A sum of squares for the XY model on an open ladder of three rungs

Each site has a spin ½ with Pauli matrices X, Y, Z, and a string is a product of these. Enclose the lowest eigenvalue E₀ of
  (a) H = −3X₁X₂ − 3X₁X₃ − 3X₂X₄ + 2X₃X₄ − 3X₃X₅ − 3X₄X₆ − 3X₅X₆ − 2Y₁Y₂ − Y₁Y₃ − Y₂Y₄ − 2Y₃Y₄ − Y₃Y₅ − Y₄Y₆ − 2Y₅Y₆
  (b) H = 3X₁X₂ + 3X₁X₃ + 3X₂X₄ − X₃X₄ + 3X₃X₅ + 3X₄X₆ + 3X₅X₆ − Y₁Y₂ − Y₁Y₃ − Y₂Y₄ − Y₃Y₄ − Y₃Y₅ − Y₄Y₆ − Y₅Y₆

Bounds are rounded outwards (lower ones down, upper ones up). Unless stated otherwise, percentages come from the rounded numbers as printed.

(a) Giving each term its own lowest eigenvalue, E₀ ≥ −30. The aim is to write the energy as a constant plus squares A†A, whose means cannot be negative. H is unchanged by the site permutations (1 5)(2 6) and (1 2)(3 4)(5 6). Average the ground state over the group that these generate, and write ≃ between operators that then have equal means. Then H ≃ −6X₁X₂ − 12X₁X₃ + 2X₃X₄ − 4Y₁Y₂ − 4Y₁Y₃ − 2Y₃Y₄. In A†A, two strings with real coefficients leave a cross term only if they commute, and a relative factor i reverses that. Take
  A₁ = 3X₁X₂ − 2iZ₁Y₂X₃ + 2iY₁Z₂X₄ + 2Z₁Z₂ − 3X₁X₄
    A₁†A₁ = 30 − 12Y₁Y₂ − 18X₂X₄ − 8X₁X₂X₃X₄ − 8X₂X₃ + 12Y₁Y₂X₃X₄ + 8X₁X₄ + 12Z₁Z₂ ≃ 30 − 12Y₁Y₂ − 18X₁X₃ − 8X₁X₂X₃X₄ + 12Y₁Y₂X₃X₄ + 12Z₁Z₂
  A₂ = 8 − 2X₁X₂ − 6X₁X₃ − 2X₂X₄ + 2X₃X₄ − 3Y₁Y₂ + iX₁Z₃Y₄
    A₂†A₂ = 122 − 32X₁X₂ − 96X₁X₃ − 32X₂X₄ + 32X₃X₄ − 48Y₁Y₂ + 16X₂X₃ − 16X₁X₄ + 16X₁X₂X₃X₄ − 12Z₁Z₂ − 12Y₃Y₄ + 4X₁X₂Z₃Z₄ − 12Y₁Y₂X₃X₄ − 6Z₁Y₂Z₃Y₄ ≃ 122 − 32X₁X₂ − 128X₁X₃ + 32X₃X₄ − 48Y₁Y₂ + 16X₁X₂X₃X₄ − 12Z₁Z₂ − 12Y₃Y₄ + 4X₁X₂Z₃Z₄ − 12Y₁Y₂X₃X₄ − 6Y₁Z₂Y₃Z₄
  A₃ = 3 − 2X₂X₄ − 3Y₃Y₄ − iX₁Z₃Y₄ − iX₄Y₅Z₆
    A₃†A₃ = 24 − 12X₂X₄ − 18Y₃Y₄ − 4X₁X₂Z₃Z₄ − 6X₁X₃ + 6Y₃Z₄Y₅Z₆ ≃ 24 − 18X₁X₃ − 18Y₃Y₄ − 4X₁X₂Z₃Z₄ + 6Y₁Z₂Y₃Z₄
  A₄ = 7 − 8X₁X₂ − 2X₃X₅ + 8iZ₁X₂Y₃ − 2iY₁Z₃X₅
    A₄†A₄ = 185 − 112X₁X₂ − 28X₃X₅ − 120Y₁Y₃ ≃ 185 − 112X₁X₂ − 28X₁X₃ − 120Y₁Y₃
Let W = 2A₁†A₁ + 2A₂†A₂ + 2A₃†A₃ + A₄†A₄, and compare it with the energy term by term:
operator | coefficient in W | in 30H
X₁X₂ | 2·(−32) − 112 = −176 | −180
X₁X₃ | 2·(−18) + 2·(−128) + 2·(−18) − 28 = −356 | −360
X₃X₄ | 2·32 = 64 | 60
Y₁Y₂ | 2·(−12) + 2·(−48) = −120 | −120
Y₁Y₃ | −120 | −120
Y₃Y₄ | 2·(−12) + 2·(−18) = −60 | −60
X₁X₂X₃X₄ | 2·(−8) + 2·16 = 16 | 0
Y₁Y₂X₃X₄ | 2·12 + 2·(−12) = 0 | 0
Z₁Z₂ | 2·12 + 2·(−12) = 0 | 0
X₁X₂Z₃Z₄ | 2·4 + 2·(−4) = 0 | 0
Y₁Z₂Y₃Z₄ | 2·(−6) + 2·6 = 0 | 0
1 | 2·30 + 2·122 + 2·24 + 185 = 537 | 0
So 30H ≃ W − 537 − 4X₁X₂ − 4X₁X₃ − 4X₃X₄ − 16X₁X₂X₃X₄. As ⟨W⟩ ≥ 0 and no string's mean exceeds 1 in size, E₀ ≥ (−537 − 4 − 4 − 4 − 16)/30 = −113/6 ≥ −18.8334.

For an upper bound, take these blocks side by side (unnormalized, with Z = 1 on ↑):
  2|↑↑↑⟩ + 3|↑↑↓⟩ + 3|↑↓↑⟩ + 4|↑↓↓⟩ + 4|↓↑↑⟩ + 3|↓↑↓⟩ + 3|↓↓↑⟩ + 2|↓↓↓⟩ on sites 1, 2 and 3, with ⟨X₂⟩ = ⟨X₃⟩ = ⟨X₁X₂⟩ = ⟨X₁X₃⟩ = 18/19, ⟨Y₂⟩ = ⟨Y₃⟩ = 0, ⟨Y₁Y₂⟩ = ⟨Y₁Y₃⟩ = 6/19
  2|↑↑↑⟩ + 4|↑↑↓⟩ + 3|↑↓↑⟩ + 3|↑↓↓⟩ + 3|↓↑↑⟩ + 3|↓↑↓⟩ + 4|↓↓↑⟩ + 2|↓↓↓⟩ on sites 4, 5 and 6, with ⟨X₄⟩ = ⟨X₅⟩ = ⟨X₄X₆⟩ = ⟨X₅X₆⟩ = 18/19, ⟨Y₄⟩ = ⟨Y₅⟩ = 0, ⟨Y₄Y₆⟩ = ⟨Y₅Y₆⟩ = 6/19
A term's mean is the product of its parts' means in the blocks. This gives ⟨H⟩ = −3·(18/19) − 3·(18/19) − 3·(18/19)·(18/19) + 2·(18/19)·(18/19) − 3·(18/19)·(18/19) − 3·(18/19) − 3·(18/19) − 2·(6/19) − 6/19 − 6/19 − 2·(6/19) = −6084/361 ≤ −16.8531.

Hence −18.8334 ≤ E₀ ≤ −16.8531, a gap of 12% of the trial energy's depth below the spectrum's mean (at 0). Numerically (uncertified) E₀ ≈ −17.9269, so the upper bound has 54% of the slack. Of the unrounded lower bound's slack in the ground state, in shares rounded to add up, the squares in turn hold 6%, 11%, 14%, 53%, and the leftover terms 16%.

(b) Term by term, E₀ ≥ −26. Average as before. Then H ≃ 6X₁X₂ + 12X₁X₃ − X₃X₄ − 2Y₁Y₂ − 4Y₁Y₃ − Y₃Y₄. Take
  A₁ = 6 + 7X₁X₂ − 5iX₁Z₂Y₄ + 2iY₂Z₄X₆ − iX₄Y₅Z₆
    A₁†A₁ = 115 + 84X₁X₂ − 70Y₂Y₄ − 28X₁Z₂Z₄X₆ − 20X₁X₂X₄X₆ − 4Y₂Y₄Y₅Y₆ ≃ 115 + 84X₁X₂ − 70Y₁Y₃ − 28Z₁X₂Z₃X₅ − 20X₁X₂X₃X₅ − 4Y₁Y₂Y₃Y₅
  A₂ = 12 + X₁X₂ − X₃X₄ + 12X₃X₅ + X₅X₆ − iZ₁X₂Y₃ − iY₁Z₃X₅ − iZ₃Y₄X₅ − 2iX₃Z₅Y₆
    A₂†A₂ = 298 + 24X₁X₂ − 24X₃X₄ + 288X₃X₅ + 24X₅X₆ − 2X₁X₂X₃X₄ + 26X₁X₂X₃X₅ + 2X₁X₂X₅X₆ − 26Y₁Y₃ + 26Z₁X₂Z₃X₅ − 24X₄X₅ − 2X₃X₄X₅X₆ − 2Z₁X₂Z₃X₄ + 2Y₁Y₃X₄X₅ + 24X₃X₆ − 24Y₃Y₄ − 48Y₅Y₆ + 2Y₁Y₄ + 4Y₁Y₃Y₅Y₆ + 4Y₃Y₄Y₅Y₆ ≃ 298 + 48X₁X₂ − 24X₃X₄ + 288X₁X₃ − 4X₁X₂X₃X₄ + 26X₁X₂X₃X₅ + 2X₁X₂X₅X₆ − 26Y₁Y₃ + 26Z₁X₂Z₃X₅ − 2Z₁X₂Z₃X₄ + 2Y₁Y₃X₄X₅ − 24Y₃Y₄ − 48Y₁Y₂ + 2Y₁Y₄ + 4Y₁Y₂Y₃Y₅ + 4Y₁Y₂Y₃Y₄
Let W = A₁†A₁ + A₂†A₂:
operator | in W | in 24H
X₁X₂ | 84 + 48 = 132 | 144
X₁X₃ | 288 | 288
X₃X₄ | −24 | −24
Y₁Y₂ | −48 | −48
Y₁Y₃ | −70 − 26 = −96 | −96
Y₃Y₄ | −24 | −24
Z₁X₂Z₃X₅ | −28 + 26 = −2 | 0
X₁X₂X₃X₅ | −20 + 26 = 6 | 0
Y₁Y₂Y₃Y₅ | −4 + 4 = 0 | 0
X₁X₂X₃X₄ | −4 | 0
X₁X₂X₅X₆ | 2 | 0
Z₁X₂Z₃X₄ | −2 | 0
Y₁Y₃X₄X₅ | 2 | 0
Y₁Y₄ | 2 | 0
Y₁Y₂Y₃Y₄ | 4 | 0
1 | 115 + 298 = 413 | 0
So 24H ≃ W − 413 + 12X₁X₂ + 2Z₁X₂Z₃X₅ − 6X₁X₂X₃X₅ + 4X₁X₂X₃X₄ − 2X₁X₂X₅X₆ + 2Z₁X₂Z₃X₄ − 2Y₁Y₃X₄X₅ − 2Y₁Y₄ − 4Y₁Y₂Y₃Y₄. Thus E₀ ≥ (−413 − 12 − 2 − 6 − 4 − 2 − 2 − 2 − 2 − 4)/24 = −449/24 ≥ −18.7084.

For an upper bound, take these blocks side by side:
  5|↑↑⟩ − 4|↑↓⟩ + 4|↓↑⟩ − 5|↓↓⟩ on sites 1 and 2, with ⟨X₁⟩ = 40/41, ⟨Y₁⟩ = ⟨Y₂⟩ = 0, ⟨X₂⟩ = −40/41, ⟨X₁X₂⟩ = −1, ⟨Y₁Y₂⟩ = 9/41
  5|↑↑⟩ + 4|↑↓⟩ − 4|↓↑⟩ − 5|↓↓⟩ on sites 3 and 5, with ⟨X₃⟩ = −40/41, ⟨Y₃⟩ = ⟨Y₅⟩ = 0, ⟨X₅⟩ = 40/41, ⟨X₃X₅⟩ = −1, ⟨Y₃Y₅⟩ = 9/41
  5|↑↑⟩ − 4|↑↓⟩ + 4|↓↑⟩ − 5|↓↓⟩ on sites 4 and 6, with ⟨X₄⟩ = 40/41, ⟨Y₄⟩ = ⟨Y₆⟩ = 0, ⟨X₆⟩ = −40/41, ⟨X₄X₆⟩ = −1, ⟨Y₄Y₆⟩ = 9/41
This gives ⟨H⟩ = 3·(−1) + 3·(40/41)·(−40/41) + 3·(−40/41)·(40/41) − (−40/41)·(40/41) + 3·(−1) + 3·(−1) + 3·(40/41)·(−40/41) − 9/41 − 9/41 − 9/41 ≤ −17.2730.

Hence −18.7084 ≤ E₀ ≤ −17.2730, a gap of 8.3% of the trial energy's depth below the spectrum's mean (at 0). Numerically E₀ ≈ −17.7627, so the lower bound has 66% of the slack. The squares hold 15%, 3%, and the leftover terms 82%.